Squares of differential operators for a quartic dispersion

(a) On the line, with p = −i d/dx, let H = p⁴ + (1/2)px²p + p² + 2x⁴ + 2x². Enclose E₀, the infimum of ⟨H⟩.
(b) As in (a), with H = p⁴ + (1/2)px²p + p² + 4x⁴ + 2x².

Bounds are rounded outwards (lower ones down, upper ones up). Gaps and percentages come from the rounded numbers as printed.

(a) H is real, so take ψ real. Products are reduced by parts: ∫fψψ′ = −½∫f′ψ², ∫fψ′ψ″ = −½∫f′ψ′² and ∫fψψ″ = ∫(½f″ψ² − fψ′²).

The squares
  ‖ψ″ − (1/4)x²ψ + (2/3)ψ‖² = ⟨p⁴ + (1/2)px²p − (4/3)p² + (1/16)x⁴ − (1/3)x² − 1/18⟩
  (31/16)‖x²ψ − (40/93)ψ‖² = ⟨(31/16)x⁴ − (5/3)x² + 100/279⟩
  (7/3)‖ψ′ + (9/7)xψ‖² = ⟨(7/3)p² + (27/7)x² − 3⟩
  (1/7)‖xψ‖² = ⟨(1/7)x²⟩
add up to ⟨H − 1505/558⟩, so E₀ ≥ 1505/558 > 2.697.

Mixing xψ′ into the squares does better:
  ‖ψ″ + (7/5)x²ψ + (9/5)xψ′ + (19/20)ψ‖² = ⟨p⁴ + (11/25)px²p − (37/10)p² + (49/25)x⁴ − (49/10)x² + 797/400⟩
  (1/25)‖x²ψ + (3/4)xψ′ − (3/4)ψ‖² = ⟨(9/400)px²p + (1/25)x⁴ − (3/20)x² + 9/200⟩
  (3/80)‖xψ′ + (1/3)ψ‖² = ⟨(3/80)px²p − 1/120⟩
  (47/10)‖ψ′ + (115/94)xψ‖² = ⟨(47/10)p² + (2645/376)x² − 23/4⟩
  (29/1880)‖xψ‖² = ⟨(29/1880)x²⟩
These add up to ⟨H − 893/240⟩, so E₀ ≥ 893/240 > 3.720.

The state e^(−2x²/3) has ⟨p⁴⟩ = 4/3, ⟨px²p⟩ = 3/4, ⟨p²⟩ = 2/3, ⟨x⁴⟩ = 27/64 and ⟨x²⟩ = 3/8, so E₀ ≤ 4/3 + 3/8 + 2/3 + 27/32 + 3/4 = 127/32 < 3.969.

The state (1 + x²/3)e^(−5x²/6) has ⟨p⁴⟩ = 1475/1476, ⟨px²p⟩ = 131/164, ⟨p²⟩ = 145/246, ⟨x⁴⟩ = 423/820 and ⟨x²⟩ = 35/82, so E₀ ≤ 1475/1476 + 131/328 + 145/246 + 423/410 + 35/41 = 57173/14760 < 3.874.

So 3.720 ≤ E₀ ≤ 3.874, a gap of 4.3% of the height above the least value of H's Weyl symbol (3.60). Numerically (uncertified) E₀ ≈ 3.8470. On the same scale the lower bounds 2.697 and 3.720 miss it by 32% and 3.5%, and the upper bounds 3.969 and 3.874 by 3.4% and 0.75%.

(b) The squares
  ‖ψ″ − (1/4)x²ψ + (3/4)ψ‖² = ⟨p⁴ + (1/2)px²p − (3/2)p² + (1/16)x⁴ − (3/8)x² + 1/16⟩
  (63/16)‖x²ψ − (1/3)ψ‖² = ⟨(63/16)x⁴ − (21/8)x² + 7/16⟩
  (5/2)‖ψ′ + (7/5)xψ‖² = ⟨(5/2)p² + (49/10)x² − 7/2⟩
  (1/10)‖xψ‖² = ⟨(1/10)x²⟩
add up to ⟨H − 3⟩, so E₀ ≥ 3.

Mixing xψ′ into the squares does better:
  ‖ψ″ + 2x²ψ + (53/25)xψ′ + (27/25)ψ‖² = ⟨p⁴ + (309/625)px²p − (107/25)p² + 4x⁴ − (42/5)x² + 1798/625⟩
  (7/1250)‖xψ′ − (12/7)ψ‖² = ⟨(7/1250)px²p + 114/4375⟩
  (132/25)‖ψ′ + (185/132)xψ‖² = ⟨(132/25)p² + (1369/132)x² − 37/5⟩
  (19/660)‖xψ‖² = ⟨(19/660)x²⟩
These add up to ⟨H − 787/175⟩, so E₀ ≥ 787/175 > 4.497.

The state e^(−3x²/4) has ⟨p⁴⟩ = 27/16, ⟨px²p⟩ = 3/4, ⟨p²⟩ = 3/4, ⟨x⁴⟩ = 1/3 and ⟨x²⟩ = 1/3, so E₀ ≤ 27/16 + 3/8 + 3/4 + 4/3 + 2/3 = 77/16 < 4.813.

The state (1 + x²/2)e^(−x²) has ⟨p⁴⟩ = 105/83, ⟨px²p⟩ = 273/332, ⟨p²⟩ = 55/83, ⟨x⁴⟩ = 537/1328 and ⟨x²⟩ = 127/332, so E₀ ≤ 105/83 + 273/664 + 55/83 + 537/332 + 127/166 = 3135/664 < 4.722.

So 4.497 ≤ E₀ ≤ 4.722, a gap of 5.1% of the height above the least value of H's Weyl symbol (4.40). Numerically (uncertified) E₀ ≈ 4.6518. On the same scale the lower bounds 3.000 and 4.497 miss it by 38% and 3.5%, and the upper bounds 4.813 and 4.722 by 3.7% and 1.6%.